Gap of a frustration-free condensate with 4 modes

N bosons with annihilators a, b, c, d have the Hamiltonian H/N, where H = B₁†B₁ + B₂†B₂ + B₃†B₃ + B₄†B₄ + 2B₅†B₅ + B₆†B₆ + B₇†B₇ and
B₁ = a² − ab
B₂ = ab − b²
B₃ = ac − ad
B₄ = ad − bd
B₅ = bc − bd
B₆ = c² − d²
B₇ = cd − d²
Bound the least nonzero level Δ as N → ∞.

All bounds are rounded outwards (lower ones down, upper ones up). The percentage width comes from the printed bounds.

H is a sum of positive terms hᵢⱼ, one for each pair of particles. On monomials in the creation operators it acts by differentiation, and is an integer matrix. It conserves n(c) + n(d). Two particles: H = [[2,−1,0], [−2,2,−2], [0,−1,2]] on a²,ab,b²; H = [[1,−1,0,0], [−1,2,0,−1], [0,0,2,−2], [0,−1,−2,3]] on ac,ad,bc,bd; H = [[2,0,−2], [0,1,−2], [−2,−1,4]] on c²,cd,d². So a pair term has norm at most 5.562.

Upper bounds. A condensate φ on which every B vanishes has zero energy. Move one boson to an eigenvector of the weighted sum of ∇B∇Bᵀ/|φ|². That state is an eigenstate of H/N up to an error of order 1/√N, so each nonzero eigenvalue x is at least Δ. A search for condensates with low x gave these examples. By amplitudes a:b:c:d,
1:1:0:0 has [[2,−2,0,0], [−2,2,0,0], [0,0,3,−3], [0,0,−3,3]]/2, x²(x − 2)(x − 3) = 0, so Δ ≤ 2.
0:0:1:1 has [[1,−1,0,0], [−1,1,0,0], [0,0,5,−5], [0,0,−5,5]]/2, x²(x − 1)(x − 5) = 0, so Δ ≤ 1.
1:1:6:6 has [[38,−38,0,0], [−38,38,0,0], [0,0,183,−183], [0,0,−183,183]]/74, x²(37x − 38)(37x − 183) = 0, so Δ ≤ 38/37.
1:1:1:1 has [[3,−3,0,0], [−3,3,0,0], [0,0,8,−8], [0,0,−8,8]]/4, x²(2x − 3)(x − 4) = 0, so Δ ≤ 3/2.
1:1:2:2 has [[6,−6,0,0], [−6,6,0,0], [0,0,23,−23], [0,0,−23,23]]/10, x²(5x − 6)(5x − 23) = 0, so Δ ≤ 6/5.

Lower bounds. H² sums products of pair terms that coincide (≥ 0), share one particle (T) or are disjoint (R ≥ 0). If T + tR ≥ κH for n particles and some fixed t, averaging over the n-subsets of N particles gives T + tR(n − 3)/(N − 3) ≥ κH(N − 2)/(n − 2). For large N the left side is at most H², so Δ ≥ κ/(n − 2). For n = 3, κ is the least generalized eigenvalue away from the zero mode. On the classes of connected states on which H acts:
a³,a²b,ab²,b³: H = [[6,−2,0,0], [−6,6,−4,0], [0,−4,6,−6], [0,0,−2,6]], T = [[30,−16,6,0], [−48,42,−32,18], [18,−32,42,−48], [0,6,−16,30]], (κ − 2)(κ − 5)(κ − 8) = 0, κ = 2
a²c,a²d,abc,abd,b²c,b²d: H = [[4,−2,−1,0,0,0], [−2,6,0,−2,0,0], [−2,0,5,−3,−2,0], [0,−4,−3,7,0,−4], [0,0,−1,0,6,−4], [0,0,0,−2,−4,8]], T = [[12,−14,−5,6,0,0], [−14,30,6,−17,0,6], [−10,12,20,−23,−14,18], [12,−34,−23,46,18,−42], [0,0,−7,9,32,−36], [0,6,9,−21,−36,54]], 156κ⁵ − 3143κ⁴ + 22371κ³ − 69618κ² + 95021κ − 44775 = 0, κ = 0.9989
ac²,acd,ad²,bc²,bcd,bd²: H = [[4,−1,−2,0,0,0], [−2,4,−4,0,−1,0], [−2,−2,8,0,0,−2], [0,0,0,6,−2,−2], [0,−1,0,−4,6,−6], [0,0,−2,−2,−3,10]], T = [[10,−3,−8,0,0,4], [−6,16,−28,0,−5,12], [−8,−14,46,4,6,−26], [0,0,4,24,−10,−8], [0,−5,12,−20,38,−58], [4,6,−26,−8,−29,76]], 147κ⁵ − 3030κ⁴ + 22112κ³ − 68694κ² + 79749κ − 9452 = 0, κ = 0.1332
c³,c²d,cd²,d³: H = [[6,0,−2,0], [0,4,−2,−6], [−6,−2,6,−6], [0,−2,−2,12]], T = [[24,0,−12,12], [0,18,−2,−48], [−36,−2,36,−66], [12,−16,−22,102]], 3κ³ − 48κ² + 225κ − 320 = 0, κ = 2.818
So Δ ≥ 0.133.
For n = 4, t = 1, κ is the least generalized eigenvalue away from the zero mode. On the classes of connected states on which H acts:
a⁴,a³b,a²b²,ab³,b⁴: H = [[12,−3,0,0,0], [−12,12,−6,0,0], [0,−9,12,−9,0], [0,0,−6,12,−12], [0,0,0,−3,12]], T + R = [[144,−60,16,0,0], [−240,192,−120,48,0], [96,−180,208,−180,96], [0,48,−120,192,−240], [0,0,16,−60,144]], (κ − 4)(3κ − 28)(3κ − 44)(κ − 20) = 0, κ = 4
the 8 states connected to a³c: κ = 2.943
the 9 states connected to a²c²: κ = 1.940
the 8 states connected to ac³: κ = 0.9743
c⁴,c³d,c²d²,cd³,d⁴: H = [[12,0,−2,0,0], [0,9,−2,−6,0], [−12,−3,10,−6,−12], [0,−6,−4,15,−12], [0,0,−2,−3,24]], T + R = [[120,0,−32,12,24], [0,90,−12,−96,96], [−192,−18,136,−72,−264], [48,−96,−48,246,−360], [24,24,−44,−90,504]], 19κ⁴ − 1010κ³ + 18792κ² − 145512κ + 399056 = 0, κ = 7.104
So Δ ≥ 0.487.

Lower bounds on Δ as n grows. Knabe's version uses only the n-particle gap ε and the pair term's norm, and the other columns are κ/(n − 2):
n | largest matrix | gap ε of H ≥ | Knabe (ε − 5.562)/(n − 2) | t = 0 | t = 1 | t = 100 | seconds
3 | 6 | 1.714 | none | 0.133 | 0.133 | 0.133 | 0.04
4 | 9 | 2.752 | none | 0.430 | 0.487 | 0.957 | 0.05
5 | 12 | 3.767 | none | 0.570 | 0.640 | 0.980 | 0.07
7 | 20 | 5.78 | 0.0436 | 0.709 | 0.775 | 0.9907 | 0.09
10 | 36 | 8.787 | 0.403 | 0.804 | 0.856 | 0.9948 | 0.1
15 | 72 | 13.79 | 0.632 | 0.873 | 0.910 | 0.9970 | 0.3
25 | 182 | 23.79 | 0.792 | 0.925 | 0.948 | 0.9983 | 2

So 0.9983 ≤ Δ ≤ 1, a width of 0.17% of the upper bound. A worst state (uncertified) at n = 25, t = 100 has mean composition 2:2:48:48%, against 0:0:50:50% for the best condensate above.